Grand potential of free fermions on a two-dimensional net with coordination 3, 4, 5 and 6 at T = 1

The infinite net has sites A to E in each cell (r₁,r₂). The bonds are A–B, A–C, A–C(0,−1), A–D, A–D(0,−1), B–C(−1,0), B–D, B–D(0,−1), B–E, B–E(0,−1), C–D, D–E and their translates, where a bare letter means cell 0. Spinless fermions hop with the one-particle matrix h, whose elements are −1 on every bond, with site energies −1 on A, C, D, E and 1 on B measured from the chemical potential. With Boltzmann's constant 1, bound W = −3/10 − T ln 2 − Ω, where Ω is the grand potential per site.

Bounds are rounded outwards (lower ones down, upper ones up), and the gaps between them come from the printed numbers. The factor by which the site weights grow is rounded up to a multiple of 1/2.

Over h's eigenvalues ε, Ω = ⟨ε⟩/2 − T⟨ln 2cosh(ε/2T)⟩. So W is the mean of g(x) = ln cosh((1/2)√x) over the spectrum of x = h². As a sum of T ln(1 + x/ν²) over Matsubara frequencies ν, g has derivatives of alternating sign. The absolute entries of h map the site weights (6, 7, 5, 7, 4) to (37, 40, 31, 42, 25), at most 13/2 times as much, so x ≤ 169/4.

Summing the squares in a row of hᵏ gives the diagonal of h²ᵏ.
At A, h²: 6×1² = 6; h⁴: 6² + 2×4² + 2×3² + 5×2² + 5×1² = 111.
At B, h²: 7×1² = 7; h⁴: 7² + 7×2² + 7×1² = 84; h⁶: 3×17² + 2×12² + 10² + 4×7² + 5×3² + 10×2² + 6×1² = 1542.
At C, h²: 5×1² = 5; h⁴: 5² + 4² + 2×3² + 2×2² + 10×1² = 77; h⁶: 20² + 2×16² + 15² + 10² + 9² + 4×7² + 2×5² + 7×3² + 8×2² + 4×1² = 1663.
At D, h²: 7×1² = 7; h⁴: 7² + 4×4² + 4×2² + 7×1² = 136; h⁶: 27² + 3×20² + 2×17² + 15² + 2×10² + 2×7² + 2×5² + 7×3² + 2² + 11×1² = 3158.
At E, h²: 4×1² = 4; h⁴: 2×4² + 2×2² + 9×1² = 49; h⁶: 15² + 2×12² + 10² + 3×9² + 2×5² + 4×3² + 5×2² + 7×1² = 969.

For k = 0, 1, …, the moments mₖ = ⟨xᵏ⟩ begin 1, 29/5, 457/5, 9941/5, 48909, 6352669/5, 34008701, 4642463309/5. The means of (169/4 − x)xᵏ begin 729/20, 3073/20, 37469/20, 701849/20, 15917429/20, 393427041/20.

A Gauss, Radau or Lobatto rule replaces the spectrum by a few weighted nodes with the same moments up to order K, fixing none, one or both ends of x's range as nodes. The others are the roots of a polynomial that is orthogonal under the weight which vanishes at those ends. The rule integrates a Hermite interpolant of g, whose remainder has one sign, so rules with a node at 0 give lower bounds and the others upper bounds.
K = 1: Lobatto gives (729/845) g(0) + (116/845) g(169/4), so W ≥ 0.351.
   Gauss gives g(29/5), so W ≤ 0.598.
K = 2: Radau gives 0.6319 g(0) + (841/2285) g(457/29), so W ≥ 0.482.
   Radau gives 0.9583 g(3073/729) + 0.04166 g(169/4) ≈ 0.435 + 0.107, so W ≤ 0.542.
K = 3: Lobatto gives 0.5645 g(0) + 0.41925 g(12.193) + 0.01629 g(169/4) ≈ 0 + 0.4540 + 0.0417, so W ≥ 0.495.
   Gauss, from the roots of 361x² − 9113x + 19860, gives 0.8340 g(2.409) + 0.16601 g(22.835) ≈ 0.2294 + 0.2830, so W ≤ 0.513.
K = 4: Radau, from the roots of 4965x² − 159298x + 808349, gives 0.4184 g(0) + 0.4723 g(6.319) + 0.1093 g(25.77) ≈ 0 + 0.3030 + 0.2023, so W ≥ 0.5053.
   Radau, from the roots of x² − 22.1864x + 42.1259, gives 0.80089 g(2.0969) + 0.193661 g(20.0895) + 0.005445 g(169/4) ≈ 0.19380 + 0.30195 + 0.01393, so W ≤ 0.5097.
K = 5: Lobatto, from the roots of x² − 30.041x + 137.90, gives 0.39203 g(0) + 0.48333 g(5.655) + 0.12311 g(24.39) + 0.0015297 g(169/4) ≈ 0 + 0.2825 + 0.2195 + 0.0039, so W ≥ 0.5059.
   Gauss, from the roots of 422777x³ − 16387699x² + 140101354x − 155317396, gives 0.66531 g(1.2995) + 0.248119 g(10.4754) + 0.0865701 g(26.9872) ≈ 0.10268 + 0.23911 + 0.16534, so W ≤ 0.5072.

Gaps are relative to the last row's midpoint, W ≈ 0.507, and some odd K are skipped.
K | W ≥ | W ≤ | gap/W
6 | 0.50650 | 0.50688 | 0.075%
7 | 0.50657 | 0.50669 | 0.024%
8 | 0.506627 | 0.506663 | 0.0071%
10 | 0.5066382 | 0.5066417 | 0.00069%
12 | 0.50663922 | 0.50663955 | 6.5×10⁻⁵%
These rules and 20 exact moments took 0.2 s. The high-temperature series begins 29/40 − 457/960 + 9941/14400 − 39593/30720 ≈ −0.3495, with growing terms from the second on. Over a range of T, K = 8 gives:
T | W ≥ | W ≤
4 | 0.174416 | 0.174417
2 | 0.317908 | 0.317909
1 | 0.506627 | 0.506663
1/2 | 0.6828 | 0.6852
1/4 | 0.800 | 0.817

Now reverse the hopping's sign on the bonds B–D and B–E and their translates.
At A, h²: 6×1² = 6; h⁴: 6² + 4² + 2×3² + 4×2² + 5×1² = 91; h⁶: 2×18² + 16² + 2×14² + 11² + 2×8² + 7² + 3×3² + 4×2² + 16×1² = 1653.
At B, h²: 7×1² = 7; h⁴: 7² + 4×2² + 7×1² = 72; h⁶: 15² + 12² + 2×11² + 2×10² + 5² + 4×3² + 6×2² + 10×1² = 906.
At C, h²: 5×1² = 5; h⁴: 5² + 4² + 2×3² + 2² + 10×1² = 73; h⁶: 18² + 16² + 15² + 14² + 10² + 7² + 4×5² + 2×3² + 6×2² + 11×1² = 1303.
At D, h²: 7×1² = 7; h⁴: 7² + 3×4² + 2×2² + 7×1² = 112; h⁶: 23² + 2×18² + 15² + 14² + 13² + 11² + 5² + 4×3² + 2×2² + 17×1² = 1974.
At E, h²: 4×1² = 4; h⁴: 2×4² + 2² + 9×1² = 45; h⁶: 13² + 12² + 2×10² + 2×7² + 4×3² + 4×2² + 10×1² = 673.
The moments become 1, 29/5, 393/5, 6509/5, 23341, 2173989/5, …, first differing at m₂. With the same K for both models, it takes K = 4 to prove that this lowers Ω, by W ≥ 0.5150 against the old bound, W ≤ 0.5097.